Zero-point isotope shift between ¹²¹Sb¹⁶O and ¹²³Sb¹⁶O

The ²Π state of ¹²¹Sb¹⁶O, not rotating and with electron spin ignored, is modelled in cm⁻¹ on the whole line by

H = −3.866508 d²/dx² + V, V = 47330y² + 1900y³ + 3900y⁴ − 1000y⁵, y = 1 − e⁻ˣ < 1.

Here x = 1.8(r − 1.82) for a bond length r in Å, and the reduced mass 14.12611 u gives the kinetic coefficient K = 3.866508. V was fitted to B3LYP/def2-TZVPP energies from 1.63 to 2.11 Å (rms error 4 cm⁻¹ about its unrounded minimum) and made to keep a single well outside that range; the rounded numbers define H.

For ¹²³Sb¹⁶O (reduced mass 14.15302 u) V is the same and K = 3.859156. With E(K) the lowest eigenvalue, bound Δ = E(3.866508) − E(3.859156), and the rms spread of r in ¹²¹Sb¹⁶O. All claims are about this model, not about experiment.

Bounds, including derived ones and any figure marked "at least", are rounded outwards (lower ones down, upper ones up). Percentages of Δ come from the printed bounds, and ⟨V⟩ is the printed upper bound less the kinetic energy.

Sturm's theorem gives V ≥ 47159(y + 0.00012)² − 0.15, a Morse curve, so at each K used below

E(K) ≥ 1.00012√(47159K) − K/4 − 0.15.

This is 425.94 for ¹²¹Sb¹⁶O and 425.54 for ¹²³Sb¹⁶O. The state exp(−px − be⁻ˣ) has kinetic energy Kp/2. For ¹²¹Sb¹⁶O, p = 110.33 and b = 110.8 give 213.29591 and ⟨V⟩ ≈ 213.79855, so E ≤ 427.09446, with energy variance 1.906. For ¹²³Sb¹⁶O, p = 110.43 and b = 110.9 give 213.08330 and ⟨V⟩ ≈ 213.60557, so E ≤ 426.68887, with energy variance 1.881. From V ≥ 47000y², the next levels are at least 1270.1 and 1268.9. Temple's inequality subtracts 1.906/843.01 and 1.881/842.21, leaving the lower bounds 427.09219 and 426.68662.

Subtracting gives −0.8 ≤ Δ ≤ 1.6 with the Morse bound, which does not even fix the sign. But H is linear in K, so E(K) is concave, and the slope Δ/0.007352 lies between those of chords reaching a distance h further out on either side, to fictitious masses. Errors in E are then multiplied by 0.007352/h, while curvature costs more as h grows. With h = 0.6, the Morse formula gives E(4.466508) ≥ 457.73 and E(3.259156) ≥ 391.12, so

(457.73 − 427.09446)/0.6 ≤ Δ/0.007352 ≤ (426.68887 − 391.12)/0.6, or 0.375 ≤ Δ ≤ 0.436.

The table repeats this with three grades of bound on E, each also calculated at the fictitious masses. The last multiplies the trial state by a sextic in y (6 ms per mass), which gives [427.0936997, 427.0936998] and [426.6881155, 426.6881156] for the two real ones.

Δ from | Morse | Temple | Temple, 7 functions
subtraction | [−0.8, 1.6] | [0.4033, 0.4079] | [0.4055841, 0.4055843]
h = 2 | [0.35, 0.49] | [0.36, 0.48] | [0.36, 0.48]
h = 0.6 | [0.375, 0.436] | [0.390, 0.423] | [0.390, 0.423]
h = 0.2 | [0.356, 0.453] | [0.400, 0.412] | [0.400, 0.412]
h = 0.04 | [0.19, 0.62] | [0.4039, 0.4073] | [0.4043, 0.4069]
h = 0.008 | [−0.7, 1.5] | [0.4032, 0.4081] | [0.40518, 0.40599]

With the Morse bound, chords at h = 0.6 narrow the width from 592% of Δ to 15%. With Temple's, chords at h = 0.04 narrow the width from 1.1% of Δ to 0.84%. With 7 functions, subtraction (4.9×10⁻⁵% of Δ) beats the best chords (0.20%, at h = 0.008). The table's best ends give 0.4055841 ≤ Δ ≤ 0.4055843 cm⁻¹. The harmonic rule √47330·(√3.866508 − √3.859156) = 0.406903 is too high by at least 0.0013; less the Morse term 0.007352/4 it is 0.405065, too low by at least 0.00051.

The slope dE/dK is ⟨−d²/dx²⟩. Chords to K = 3.866508 ± 0.004, with 11 functions, put it between 55.125 and 55.155, so Heisenberg's inequality gives Var x ≥ 1/(4·55.155). In the other direction, the sum rule Σₙ(Eₙ − E₀)|x₀ₙ|² = 3.866508 gives Var x ≤ 3.866508/(E₁ − E₀). From V ≥ 47300(y + 0.0005)² − 3, E₂ ≥ 2112, and Lehmann's method with 10 functions proves E₁ − E₀ ≥ 849.225. Dividing by the scale 1.8 Å⁻¹, the rms spread of r in ¹²¹Sb¹⁶O lies in [3.7402, 3.7487] pm. A grid solution has 3.7447 pm, with 0.42% of the sum rule beyond n = 1 (both uncertified). The harmonic value 3.73472 pm is too low by at least 0.0054 pm.

Gaps and ratios use the printed bounds unless stated. Intermediate decimals and uncertified values are each rounded from full precision.